Finite-size gap criteria for a qutrit chain with a matrix-product ground state

On an infinite chain with the states |0⟩, |1⟩, |2⟩, Ω has amplitudes ⋯A(s₁)A(s₂)⋯, where
A(0) = [[1,−1], [−1,1]]
A(1) = [[1,−2], [1,1]]
A(2) = [[1,−1], [2,−1]]
In H = Σhᵢ, each h projects 2 adjacent sites on the kernel of their density matrix in Ω. Bound the bulk gap Δ.

All bounds are rounded outwards (lower ones down, upper ones up). The percentage width comes from the printed bounds, as does the percentage after “at least”, which is rounded down.

The entries of A(s₁)A(s₂) give the 2-site states that occur in Ω:
(1,1): 2|00⟩ − |02⟩ + 3|10⟩ − |11⟩ − 3|12⟩ + 2|20⟩ − |22⟩
(1,2): −2|00⟩ − 3|01⟩ − 3|10⟩ − 4|11⟩ + |12⟩ − 2|20⟩ − 3|21⟩
(2,1): −2|00⟩ + |02⟩ + 2|11⟩ + 3|12⟩ + 3|20⟩ + |21⟩
(2,2): 2|00⟩ + 3|01⟩ − |11⟩ − 2|12⟩ − 3|20⟩ − 5|21⟩ − |22⟩
They span 4 of 9 dimensions. Products of length 2 span all 2×2 matrices and 3 sites have exactly 4 zero-energy states. So on any longer stretch those differ only by their end indices, and Ω is the infinite chain's only one. The range of h is the orthogonal complement, spanned by these vectors:
|00⟩ − |01⟩ − |10⟩ + |11⟩ − 2|22⟩
|00⟩ − |01⟩ + |02⟩ − |10⟩ + |11⟩ − |12⟩ + |20⟩ − |21⟩ + 2|22⟩
|00⟩ − 2|01⟩ + |02⟩ + 2|10⟩ + |11⟩ + |12⟩ − |20⟩ − |21⟩ + |22⟩
2|00⟩ + |01⟩ − 3|02⟩ − |10⟩ − |11⟩ + 2|12⟩ + |20⟩ + |22⟩
2|01⟩ + 4|02⟩ − 3|11⟩ + 2|21⟩ − |22⟩

H² is H plus anticommutators, and only those of overlapping terms can be negative. Projectors obey {h₁,h₂} ≥ −c(h₁ + h₂), where c² is the largest eigenvalue x < 1 of h₁h₂. Its distinct blocks with such an x above 0:
On the 27 states connected to |000⟩ h₁ and h₂ have ranks 15 and 15; x = 0.783
So c ≤ 0.885: H² ≥ (1 − 2c)H has coefficient −0.77 and fails.

Finite-size criteria. Let εₘ be the least nonzero level of m consecutive terms. Here ε₅ ≥ 0.0940, so for weights wⱼ the translates of (Σwⱼhⱼ)² sum to at least ε₅(Σwⱼ)²H/5, by Cauchy–Schwarz. That sum counts the products of terms n apart with weight qₙ = Σwⱼwⱼ₊ₙ. Compared with q₁H², it lacks only products of commuting terms, which are ≥ 0, and h² = h bounds its excess.
Knabe's flat weights: w = (1, 1, 1, 1, 1), q = (5, 4, 3, 2, 1), so 4H² + H ≥ (5²/5)·0.0940H, which is empty unless ε₅ > 1/5.
Gosset and Mozgunov's j(m + 1 − j): w = (5, 8, 9, 8, 5), q = (259, 224, 154, 80, 25), so 224H² + 35H ≥ (35²/5)·0.0940H, which is empty unless ε₅ > 1/7.

The transfer map E(X) = ΣA(s)XA(s)ᵀ is [[3,−4,−4,6], [2,1,−3,−2], [2,−3,1,−2], [6,−2,−2,3]] on X₁₁,X₁₂,X₂₁,X₂₂. From (x − 4)(x − 9)(x² + 5x + 14) = 0 its top eigenvalue is λ = 9, with left eigenvector L = [[29,−18], [−18,41]] and right R = diag(1, 1). The next in modulus is 4, so the correlation length is 1.23.

One site has density matrix [[212,141,−83], [141,263,56], [−83,56,155]]/630. A single mode Σₓe^(ikx)(Oₓ − ⟨O⟩)Ω is orthogonal to Ω, so Δ is at most its energy f/S, where f and S are the Fourier sums over all x of ⟨O₀†HOₓ⟩ and of the connected Cₓ = ⟨O₀†Oₓ⟩. Cₓ and S come from unrounded values:
O | ⟨O⟩ | C₀, C₁, C₂ | f | k | S | Δ ≤
|0⟩⟨0| | 106/315 | 0.223, 0.0363, −0.00522 | 0.281 + 0.0826 cos k | π/2 | 0.239 | 1.18
|0⟩⟨1| | 47/210 | 0.367, 0.0245, 0.0115 | 0.4204 + 0.04449 cos k | 0 | 0.4809 | 0.967
|0⟩⟨2| | −83/630 | 0.229, −0.00272, 0.0309 | 0.207 − 0.0117 cos k | 0 | 0.293 | 0.667
|1⟩⟨0| | 47/210 | 0.286, 0.0245, 0.0115 | 0.1814 − 0.01759 cos k | 0 | 0.3999 | 0.410
|1⟩⟨1| | 263/630 | 0.243, −0.0639, 0.0289 | 0.194 + 0.00466 cos k | π | 0.429 | 0.442
|1⟩⟨2| | 4/45 | 0.238, 0.0771, 0.00829 | 0.172 + 0.0332 cos k | 0 | 0.437 | 0.470
|2⟩⟨0| | −83/630 | 0.319, −0.00272, 0.0309 | 0.304 + 0.0201 cos k | π | 0.387 | 0.734
|2⟩⟨1| | 4/45 | 0.410, 0.0771, 0.00829 | 0.482 + 0.138 cos k | 0 | 0.609 | 1.02
|2⟩⟨2| | 31/126 | 0.186, −85/1764, 25/5292 | 0.1654 + 0.001999 cos k | π | 766/2835 | 0.605
Optimizing a plane wave of one tensor B that replaces the A's on 1, 2, 3, 4, 5 sites (8, 24, 72, 216, 648 parameters, 1 s) gives Δ ≤ 0.0915, 0.0894, 0.0889, 0.0888, 0.0888 at k = 0.

The lower bounds from each length follow, but no length makes a finite-size criterion positive. A semidefinite program also finds a γ for which H² − γH splits into positive m-term pieces and positive distant products, so Δ ≥ γ.
m | largest matrix | εₘ ≥ | unknowns in the program | γ | seconds
2 | 27 | 0.1152 | 15 | fails (≈ −0.054) | 0.02
3 | 81 | 0.0963 | 276 | 0.0692 | 0.09
4 | 243 | 0.0942 | 3003 | 0.0842 | 9
5 | 729 | 0.0940 | – | not run | 0.4

So 0.0842 ≤ Δ ≤ 0.0888, a width of 5.2% of the upper bound. The level ε₅ exceeds Δ by at least 5.8%.

Multiplying A(0) by t and rebuilding h gives these brackets, from γ on 3 terms and B on 4 sites:
t | correlation length | Δ
1/3 | 2.29 | 0 to 0.00682
1/2 | 1.96 | 0 to 0.0178
1 | 1.23 | 0.0692 to 0.0888
2 | 0.631 | 0.170 to 0.171
3 | 0.439 | 0.204 to 0.205